Energy bounds for the spin-½ Heisenberg chain with random bonds

An infinite chain has spins Sₙ of length ½ (ħ = 1). A bond of type A adds −Sₙ·Sₙ₊₁ to H, and one of type B adds Sₙ·Sₙ₊₁. Each bond is independently A with probability 1/2. Bound the ground-state energy per site, e.

Bounds are rounded outwards (lower ones down, upper ones up). Gaps and percentages come from the printed numbers.

Share each term equally among the windows of three spins that hold it. H is the sum of the windows' operators, so e is at least the mean of their lowest levels.

bonds | frequency | operator | lowest level
AA | 1/4 | −0.5 S₁·S₂ − 0.5 S₂·S₃ | −0.25
AB | 1/4 | −0.5 S₁·S₂ + 0.5 S₂·S₃ | −√3/4 ≈ −0.43301
BA | 1/4 | 0.5 S₁·S₂ − 0.5 S₂·S₃ | −√3/4 ≈ −0.43301
BB | 1/4 | 0.5 S₁·S₂ + 0.5 S₂·S₃ | −0.5

So e ≥ −0.4041.

On four spins equal shares give −0.4011. Shares may depend on the word, if they still add up along the chain. These optimized and rounded ones do better:

bonds | frequency | operator | lowest level
AAA | 1/8 | −0.1 S₁·S₂ − 0.8 S₂·S₃ − 0.1 S₃·S₄ | −0.25
AAB | 1/8 | −0.1 S₁·S₂ − 0.5 S₂·S₃ + 0.1 S₃·S₄ | −0.2002
ABA | 1/8 | −0.4 S₁·S₂ + 0.8 S₂·S₃ − 0.4 S₃·S₄ | −2√3/5 ≈ −0.6928
ABB | 1/8 | −0.4 S₁·S₂ + 0.6 S₂·S₃ + 0.3 S₃·S₄ | −0.5415
BAA | 1/8 | 0.1 S₁·S₂ − 0.5 S₂·S₃ − 0.1 S₃·S₄ | −0.2002
BAB | 1/8 | 0.1 S₁·S₂ − 0.2 S₂·S₃ + 0.1 S₃·S₄ | −√3/10 ≈ −0.1732
BBA | 1/8 | 0.3 S₁·S₂ + 0.6 S₂·S₃ − 0.4 S₃·S₄ | −0.5415
BBB | 1/8 | 0.3 S₁·S₂ + 0.4 S₂·S₃ + 0.3 S₃·S₄ | −(5 + 2√7)/20 ≈ −0.5146

So e ≥ −0.3893.

From above, cut the chain into blocks in symmetrized ground states, so that cut bonds average to zero. For example, open blocks have ground energies −0.250 for A, −0.750 for B, −0.750 for AAA, −1.105 for AAB, −1.073 for ABA, −1.202 for ABB, −1.573 for BAB and −1.616 for BBB. Cuts chosen from left to right, each after seeing the bonds of the longest allowed block and the next bond, give e ≤ −0.277 for blocks of up to 2 spins, −0.319 for 4, −0.335 for 6, −0.342 for 8 and −0.347 for 10.

In the optimized lower bounds below, each window may pass to the next any operator on their common spins, which can beat the shares printed above. A gap is the distance to −0.347, as a fraction of |e| ≈ 0.347.

spins | words | equal shares | gap | optimized | gap | time
3 | 4 | −0.4041 | 16% | −0.4041 | 16% | 0.1 s
4 | 8 | −0.4011 | 16% | −0.386 | 11% | 0.4 s
5 | 16 | −0.388 | 12% | −0.374 | 7.8% | 1 s
6 | 32 | −0.385 | 11% | −0.370 | 6.6% | 5 s
7 | 64 | −0.380 | 9.5% | −0.367 | 5.8% | 26 s

Hence −0.367 ≤ e ≤ −0.347. The lower bound comes from the optimized windows of seven spins in this table, by a separate certificate that is not printed. As an uncertified estimate, a matrix-product state on a typical sample of 1500 bonds has −0.363 per site, which suggests that roughly 80% of this gap is the upper bound's.